The zero-point energy of springs on an infinite decorated chain of three sites per cell

Each site has a position x and a momentum p = −i∂/∂x. H is the sum of h over all shifts of the site numbers by multiples of 3. Enclose the ground-state energy per cell, e₀, for
  (a) 2h = p₁² + p₂² + p₃² + 3x₁² + 3x₂² + 3x₃² + (x₁ − x₂)² + (x₁ − x₃)² + (x₁ − x₄)² + (x₁ − x₅)² + (x₃ − x₆)²
  (b) 2h = p₁² + p₂² + p₃² + x₁² + x₂² + 3x₃² + (x₁ − x₂)² + (x₁ − x₃)² + 3(x₁ − x₄)² + 3(x₁ − x₅)² + 3(x₃ − x₆)²

Bounds are rounded outwards (lower ones down, upper ones up), and the rounded matrix W has its diagonal lowered where the proof needs it. Percentages come from the rounded numbers as printed.

(a) The potential is xᵀKx/2, with K = {K₁₁ = 8, K₁₂ = −1, K₁₃ = −1, K₁₄ = −1, K₁₅ = −1, K₂₂ = 5, K₃₃ = 6, K₃₆ = −1}, symmetric and periodic, with traces taken per cell. Dropping the springs gives e₀ ≥ 3√3/2 ≥ 2.5980, and a product of Gaussians gives e₀ ≤ ½Σ√Kᵢᵢ = √2 + √5/2 + √6/2 ≤ 3.7570. The exact answer is ½ tr √K, so let W be a rounded, symmetric √K. With A = ∇ + Wx and R = K − W², 2H = A†·A + ΣWᵢᵢ + xᵀRx. If R is diagonally dominant then R ⪰ 0, and ½ tr W is a lower bound. The energy of the state exp(−xᵀWx/2) exceeds that by ¼ tr(RW⁻¹), which is at most (tr R)/(4w) if W ⪰ w > 0.

Take W = {W₁₁ = 2.6, W₁₂ = −0.2, W₁₃ = −0.2, W₁₄ = −0.2, W₁₅ = −0.2, W₂₂ = 2.1, W₃₃ = 2.3, W₃₆ = −0.2}.
Then R = {R₁₁ = 1.04, R₁₂ = −0.1, R₁₃ = −0.02, R₁₅ = −0.1, R₁₆ = −0.08, R₁₇ = −0.04, R₁₈ = −0.04, R₂₂ = 0.51, R₂₃ = −0.04, R₂₄ = −0.04, R₂₅ = −0.04, R₃₃ = 0.59, R₃₄ = −0.08, R₃₅ = −0.04, R₃₆ = −0.08, R₃₉ = −0.04}, whose diagonal dominates by 0.5, 0.07, 0.09. So e₀ ≥ 3.5. Gershgorin's discs give w = 1.6, and e₀ ≤ 3.5 + 2.14/(4·1.6) = 1227/320 ≤ 3.8344, which does not improve on the earlier upper bound.

Take W = {W₁₁ = 2.68, W₁₂ = −0.2, W₁₃ = −0.2, W₁₄ = −0.18, W₁₅ = −0.2, W₁₆ = −0.02, W₂₂ = 2.1, W₂₃ = −0.02, W₂₅ = −0.02, W₃₃ = 2.34, W₃₄ = −0.02, W₃₅ = −0.02, W₃₆ = −0.2}.
Then R = {R₁₁ = 0.632, R₁₂ = −0.0884, R₁₃ = −0.0192, R₁₄ = −0.0832, R₁₅ = −0.0884, R₁₆ = 0.0204, R₁₇ = −0.0328, R₁₈ = −0.0404, R₁₉ = −0.0076, R₂₂ = 0.5084, R₂₃ = 0.0404, R₂₄ = −0.0404, R₂₅ = 0.0436, R₂₆ = −0.0084, R₂₈ = −0.0004, R₃₃ = 0.4028, R₃₄ = 0.0204, R₃₅ = 0.0404, R₃₆ = −0.0724, R₃₇ = −0.0076, R₃₈ = −0.0084, R₃₉ = −0.0404}, whose diagonal dominates by 0.0672, 0.0652, 0.0044. So e₀ ≥ 3.56. Gershgorin's discs give w = 1.62, and e₀ ≤ 3.56 + 1.5432/(4·1.62) = 2051/540 ≤ 3.7982, which does not improve on the earlier upper bound.

Hence 3.56 ≤ e₀ ≤ 3.7570, a gap of 17% of the upper bound on what the springs add (3.757 − 2.598 = 1.159). Numerically (uncertified) e₀ ≈ 3.7167, so the lower bound has 80% of the slack.

(b) Now K = {K₁₁ = 12, K₁₂ = −1, K₁₃ = −1, K₁₄ = −3, K₁₅ = −3, K₂₂ = 5, K₃₃ = 10, K₃₆ = −3}. Without springs, e₀ ≥ 1 + √3/2 ≥ 1.8660, and a product of Gaussians gives e₀ ≤ ½Σ√Kᵢᵢ = √3 + √5/2 + √10/2 ≤ 4.4313.

Keeping only the diagonal and the bonds, take W = {W₁₁ = 2.9, W₁₂ = −0.2, W₁₃ = −0.2, W₁₄ = −0.5, W₁₅ = −0.6, W₂₂ = 1.7, W₃₃ = 2.8, W₃₆ = −0.5}.
Then R = {R₁₁ = 2.65, R₁₂ = −0.38, R₁₃ = 0.14, R₁₄ = −0.22, R₁₅ = −0.34, R₁₆ = −0.2, R₁₇ = −0.25, R₁₈ = −0.3, R₂₂ = 1.71, R₂₃ = −0.04, R₂₄ = −0.1, R₂₅ = −0.12, R₃₃ = 1.62, R₃₄ = −0.2, R₃₅ = −0.12, R₃₆ = −0.2, R₃₉ = −0.25}, whose diagonal dominates by 0.05, 0.19, 0.02. So e₀ ≥ 3.7. Gershgorin's discs give w = 0.9, and e₀ ≤ 3.7 + 5.98/(4·0.9) = 193/36 ≤ 5.3612, which does not improve on the earlier upper bound.

Keeping only the entries with |i − j| ≤ 6, take W = {W₁₁ = 3.06, W₁₂ = −0.24, W₁₃ = −0.16, W₁₄ = −0.48, W₁₅ = −0.58, W₁₆ = −0.02, W₁₇ = −0.04, W₂₂ = 1.88, W₂₃ = −0.02, W₂₄ = −0.04, W₂₅ = −0.04, W₂₈ = −0.02, W₃₃ = 2.98, W₃₄ = −0.02, W₃₅ = −0.02, W₃₆ = −0.5, W₃₉ = −0.04}.
Then R = {R₁₁ = 1.7504, R₁₂ = −0.1404, R₁₃ = −0.0892, R₁₄ = −0.256, R₁₅ = −0.2656, R₁₆ = −0.0492, R₁₇ = −0.0092, R₁₈ = −0.3164, R₁₉ = −0.0324, R₁,₁₀ = −0.0384, R₁,₁₁ = −0.0348, R₁,₁₂ = −0.0016, R₁,₁₃ = −0.0016, R₂₂ = 1.0652, R₂₃ = 0.0356, R₂₄ = 0.0376, R₂₅ = −0.0004, R₂₆ = −0.0232, R₂₇ = −0.0352, R₂₈ = 0.0504, R₂₉ = −0.002, R₂,₁₀ = −0.0024, R₂,₁₁ = −0.0016, R₂,₁₄ = −0.0004, R₃₃ = 0.5892, R₃₄ = −0.0432, R₃₅ = −0.0112, R₃₆ = −0.0668, R₃₇ = −0.0332, R₃₈ = −0.0236, R₃₉ = −0.012, R₃,₁₀ = −0.0016, R₃,₁₁ = −0.0012, R₃,₁₂ = −0.04, R₃,₁₅ = −0.0016}, whose diagonal dominates by 0.0572, 0.0304, 0.0012. So e₀ ≥ 3.96. Gershgorin's discs give w = 0.86, and e₀ ≤ 3.96 + 3.4048/(4·0.86) = 5321/1075 ≤ 4.9498, which does not improve on the earlier upper bound.

Hence 3.96 ≤ e₀ ≤ 4.4313, a gap of 18% of the upper bound on what the springs add (4.4313 − 1.866 = 2.5653). Numerically e₀ ≈ 4.2765, so the lower bound has 67% of the slack.